Weighted cluster bounds for the extended Hubbard model of poly(2,5-cyclopentadienonylene methine)

An infinite chain of C6H3O units is modelled by one π orbital on each of the sites A, B, C, D, E, G (carbon); F (carbonyl oxygen). Each cell's bonds, with the far end's cell offset in brackets, are of five types:
  α: A–B, C–D, with t = 2.6
  β: E–F, with t = 2.6
  γ: A–E, D–E, with t = 2.2
  δ: B–C, with t = 2.2
  ζ: D–G, G–A(1), with t = 2.2
Coordination numbers are 3 for A, D and E, 2 for B, C and G, and 1 for F.

  H = Σ_bonds [−t T_ij + V q_i q_j] + Σ_sites [(U/2) q_i² + ε q_i],

with T_ij = Σ_σ (c†_iσ c_jσ + h.c.) and q_i = n_i − 1. Here V = 1 and U = 5; ε = 0 on A, B, C, D, E and G; ε = −2.4 on F. Energies are in eV. There is n = 1 electron per site, and e is the ground-state energy per site. How well do clusters of 2 to 7 sites bound e from below?

Bounds are rounded outwards (lower ones down, upper ones up), and levels are rounded down unless marked “about”. Unless stated otherwise, gaps and percentages come from the printed numbers.

Single bonds. Sharing each site's terms equally among its bonds writes H − μ Σ q_i, with μ = −3, as a sum of two-site operators h.
  α, 2 per cell (1 = A, 2 = B): h = −2.6 T_12 + q_1 q_2 + (5/6) q_1² + 1.25 q_2² + q_1 + 1.5 q_2. With N = 0 to 4 electrons the lowest levels are 7/12, −2.8087, −4.7059, −0.3485 and 67/12.
  β, 1 per cell (1 = E, 2 = F): h = −2.6 T_12 + q_1 q_2 + (5/6) q_1² + 2.5 q_2² + q_1 + 0.6 q_2. The levels are 41/15, −1.9312, −4.1723, −0.2094 and 89/15.
  γ, 2 per cell (1 = A, 2 = E): h = −2.2 T_12 + q_1 q_2 + (5/6)(q_1² + q_2²) + (q_1 + q_2). The levels are 2/3, −71/30, −4.0793, −11/30 and 14/3.
  δ, 1 per cell (1 = B, 2 = C): h = −2.2 T_12 + q_1 q_2 + 1.25(q_1² + q_2²) + 1.5(q_1 + q_2). The levels are 0.5, −2.45, −3.7135, 0.55 and 6.5.
  ζ, 2 per cell (1 = D, 2 = G): h = −2.2 T_12 + q_1 q_2 + (5/6) q_1² + 1.25 q_2² + q_1 + 1.5 q_2. The levels are 7/12, −2.4088, −3.9136, 55/24 − (11/120)√601 ≥ 0.0444 and 67/12.
A cell has ⟨Σ q_i⟩ = 0, so e ≥ [2 × (−4.7059) − 4.1723 + 2 × (−4.0793) − 3.7135 + 2 × (−3.9136)]/7 ≥ −4.7548.

Upper bounds come from trial states. Uncorrelated sites, filled at random so as to minimize just the on-site terms, have energy 0. A Hartree–Fock state with no appreciable local spins and about equal densities on equivalent sites gives e ≤ −2.1204. Matrix-product states of bond dimension 16, 40 and 100 give e ≤ −2.1865, −2.2379 and −2.2471. A gap is the distance from a lower bound to −2.2471, relative to the energy 2.2471 gained over the uncorrelated sites.

Anderson's clusters. Averaging a ground state over the lattice's symmetries keeps its energy and gives equivalent terms equal means. The equivalent sites are A ~ D and B ~ C. So if a cluster operator h has the same total coefficient, for each type of term, as one cell of H − μ Σ q_i, then 7e = ⟨h⟩, which is at least the lowest level λ of h over all sectors of particle number and Sᶻ. Each bound has its own best μ, and a cluster's means refer to a mixture of the lowest states of h with the right density. Several clusters (I, II, …) may share h, and then their λ add. In equal sharing, each of them counts once for every symmetric copy that it has per cell. The table gives the lower bound on e when each total is shared equally, and when the shares are optimized. Sites are named by position, so B1 is site B of cell 1.
row | sites | shape | bonds | largest sector | equal weights | optimized | gap | seconds
(a) | A0 B0 E0; A0 E0 F0; A0 B0 C0; C0 D0 G0 | path; path; path; path | 1α 1γ; 1β 1γ; 1α 1δ; 1α 1ζ | 9 | −3.3309 | −3.1323 | 39% | 0.4
(b) | A0 B0 C0; A0 E0 F0; D0 G0 A1 | path; path; path | 1α 1δ; 1β 1γ; 2ζ | 9 | −3.3945 | −3.2563 | 45% | 0.4
(c) | C0 D0 E0 G0; A0 D0 E0 F0; A0 B0 C0 D0 | star; star; path | 1α 1γ 1ζ; 1β 2γ; 2α 1δ | 36 | −2.8509 | −2.6003 | 16% | 0.7
(d) | C0 D0 E0 F0 G0; A0 B0 C0 D0 E0; C0 D0 G0 A1 B1 | tree; 5-ring; path | 1α 1β 1γ 1ζ; 2α 2γ 1δ; 2α 2ζ | 100 | −2.8553 | −2.5811 | 15% | 1
(e) | B0 C0 D0 E0 G0; A0 B0 D0 E0 F0; C0 D0 E0 G0 A1 | tree; tree; tree | 1α 1γ 1δ 1ζ; 1α 1β 2γ; 1α 1γ 2ζ | 100 | −2.9837 | −2.5637 | 14% | 3
(f) | B0 C0 D0 E0 F0 G0; A0 C0 D0 E0 G0 A1 | tree; tree | 1α 1β 1γ 1δ 1ζ; 1α 2γ 2ζ | 400 | −3.0173 | −2.6042 | 16% | 6
(g) | B0 C0 D0 E0 F0 G0; A0 D0 E0 F0 G0 A1 | tree; tree | 1α 1β 1γ 1δ 1ζ; 1β 2γ 2ζ | 400 | −2.8240 | −2.5559 | 14% | 4
(h) | A0 B0 C0 D0 E0 F0 G0; A0 B0 C0 D0 E0 G0 A1 | 5-ring, two dangling sites; 5-ring, two dangling sites | 2α 1β 2γ 1δ 1ζ; 2α 2γ 1δ 2ζ | 1225 | −2.5815 | −2.3785 | 5.8% | 11
With equal weights (d), (e) and (f) each lose to some smaller cluster. Optimized, (d) with 5 sites beats every equal-weight row.

Number the sites as listed, from 1. Row (b) has bonds α 12, δ 23 in I, β 23, γ 12 in II and ζ 12 23 in III. In its certificate, at μ = −0.17, h is the sum over rows of the coefficient times the average of the operators.
operators | equal share | mean at equal shares (uncertified) | optimized coefficient, rounded
q_i² on A and D, total 5:
  I: q_1² | 1/3 | 0.44 | 2.23
  II: q_1² | 1/3 | 0.42 | 2.55
  III: q_1², q_3² | 1/3 | 0.30 | 0.22
q_i² on B and C, total 5:
  I: q_2² | 1/2 | 0.45 | 5.03
  I: q_3² | 1/2 | 0.07 | −0.03
q_i on A and D, total 0.34:
  I: q_1 | 1/3 | 0.01 | 0.42
  II: q_1 | 1/3 | −0.05 | −0.12
  III: q_1, q_3 | 1/3 | 0.01 | 0.04
q_i on B and C, total 0.34:
  I: q_2 | 1/2 | −0.01 | 0.39
  I: q_3 | 1/2 | −0.001 | −0.05
The terms that leave no choice add −5.2 T_12 − 2.2 T_23 + 2 q_1 q_2 + q_2 q_3 on I; −2.6 T_23 − 4.4 T_12 + 2.5 q_2² + 2.5 q_3² + q_2 q_3 + 2 q_1 q_2 − 2.23 q_3 + 0.17 q_2 on II; −4.4(T_12 + T_23)/2 + 2.5 q_2² + 2(q_1 q_2 + q_2 q_3)/2 + 0.17 q_2 on III.
With 0, 1, 2, … electrons the lowest levels are about 9.47, −2.11, −8.906, −8.902, −8.905, −1.36, 10.99 on I; 12.73, 2.46, −5.39, −8.450, −8.446, −1.58, 8.37 on II; 4.51, −1.71, −5.443, −5.441, −5.438, −1.55, 4.93 on III. The proved minima give e ≥ [−8.9058 − 8.4504 − 5.4430]/7 ≥ −3.2571. A separate certificate, not shown, has less rounded coefficients, and its own minima over all particle numbers give −3.2563. Equal weights let ⟨q_2²⟩ in I exceed ⟨q_3²⟩ in I by 0.38, and the optimum brings both to about 0.40.

Reweighting (b) gains 0.1382, or 12% of its gap at equal weights. By the unrounded bounds of separate runs, reweighting only q_i² gives 96% of that gain and only q_i gives 1%.

The gap 1.0092 of (b) splits among the terms of H by the difference of their uncertified means:
term | coefficient per site | mean in the bound | in the best trial state | part of the gap
T_ij on α bonds | −26/35 | 1.818 | 1.244 | 0.426
T_ij on β bonds | −13/35 | 0.830 | 1.638 | −0.300
T_ij on γ bonds | −22/35 | 1.774 | 0.617 | 0.727
T_ij on δ bonds | −11/35 | 0.705 | 1.084 | −0.119
T_ij on ζ bonds | −22/35 | 1.402 | 1.118 | 0.179
q_i² on B and C | 5/7 | 0.395 | 0.369 | −0.019
q_i² on F | 5/14 | 0.166 | 0.385 | 0.078
q_i² on G | 5/14 | 0.439 | 0.360 | −0.028
q_i q_j on α bonds | 2/7 | −0.338 | −0.169 | 0.048
q_i q_j on β bonds | 1/7 | −0.095 | −0.300 | −0.029
q_i q_j on γ bonds | 2/7 | −0.342 | −0.064 | 0.079
q_i q_j on ζ bonds | 2/7 | −0.228 | −0.141 | 0.025
q_i on F | −12/35 | 0.095 | 0.219 | −0.043
Three smaller terms, not listed, make up −0.015.

Result: −2.3785 ≤ e ≤ −2.2471 eV, a gap of 5.8%. The lower bound comes from row (h), by a separate certificate that is not shown. The best mean-field energy found, −2.1204, is too high by 0.1267 to 0.2581.